Temple's inequality for a cubic potential in three dimensions

A particle in three dimensions has H = −∇² + V with V = r³ − r²/4 − r/4 (ħ²/2m = 1). E₀ is its lowest energy with angular momentum ℓ = 1. Enclose E₀ from the mean and variance of H in simple states, with a proved bound on the next level.

Bounds are rounded outwards (lower ones down, upper ones up), and energy variances are rounded up. Gaps and percentages come from the rounded numbers as printed.

Writing ψ = rYf(r), with Y a spherical harmonic, makes f a radial function in 5 dimensions, with ∇²f = f″ + 4f′/r and weight r⁴.

Let E₁ be the next level in this sector. The harmonic potential V₀ = 9r²/4 has levels eₙ = (3/2)(4n + 5). Since
  V − V₀ + 11/4 = r³ − 5r²/2 − r/4 + 11/4 = r(r − 7/4)² + (r − 53/32)² + 7/1024 ≥ 0
min–max gives E₁ ≥ 27/2 − 11/4 = 43/4.

If E₁ ≥ ρ, then (H − E₀)(H − ρ) ≥ 0, so a state of mean energy η < ρ and variance σ² gives Temple's bounds η − σ²/(ρ − η) ≤ E₀ ≤ η. Take ρ = 43/4.

For f = φ = r^(3/2) e^(−3r), (H + 9)f = (r³ − r²/4 − r/4 + 21/r − 27/(4r²))φ. Averaging over the normalized φ², ⟨rⁿ⁺¹⟩/⟨rⁿ⟩ = (n + 8)/6, so ⟨1/r⁴⟩ = 54/35, ⟨1/r³⟩ = 36/35, ⟨1/r²⟩ = 6/7, ⟨1/r⟩ = 6/7, ⟨r⟩ = 4/3, ⟨r²⟩ = 2, ⟨r³⟩ = 10/3, ⟨r⁴⟩ = 55/9, ⟨r⁵⟩ = 110/9 and ⟨r⁶⟩ = 715/27. Then
  (f, (H + 9)f) = ⟨r³ − r²/4 − r/4 + 21/r − 27/(4r²)⟩ = 10/3 − 1/2 − 1/3 + 18 − 81/14 = 103/7
  ‖(H + 9)f‖² = ⟨r⁶ − r⁵/2 − 7r⁴/16 + r³/8 + 673r²/16 − 24r − 57/8 + 27/(8r) + 441/r² − 567/(2r³) + 729/(16r⁴)⟩ = 715/27 − 55/9 − 385/144 + 5/12 + 673/8 − 32 − 57/8 + 81/28 + 378 − 1458/5 + 19683/280 = 673453/3024
so η = −9 + 103/7 = 40/7 and σ² = 673453/3024 − (103/7)² < 6.2. Thus E₀ ≥ 40/7 − 6.2/(43/4 − 40/7) = 22124/4935 > 4.48.

So 4.48 ≤ E₀ ≤ 5.72, a gap of 22% of the height above the bottom of the well (5.52). Numerically (uncertified) E₀ ≈ 5.440. On the same scale the lower bound misses it by 17%, and the upper by 5.1%. Weinstein's η − σ, which is first order in σ, gives only E₀ ≥ 3.22 for this state.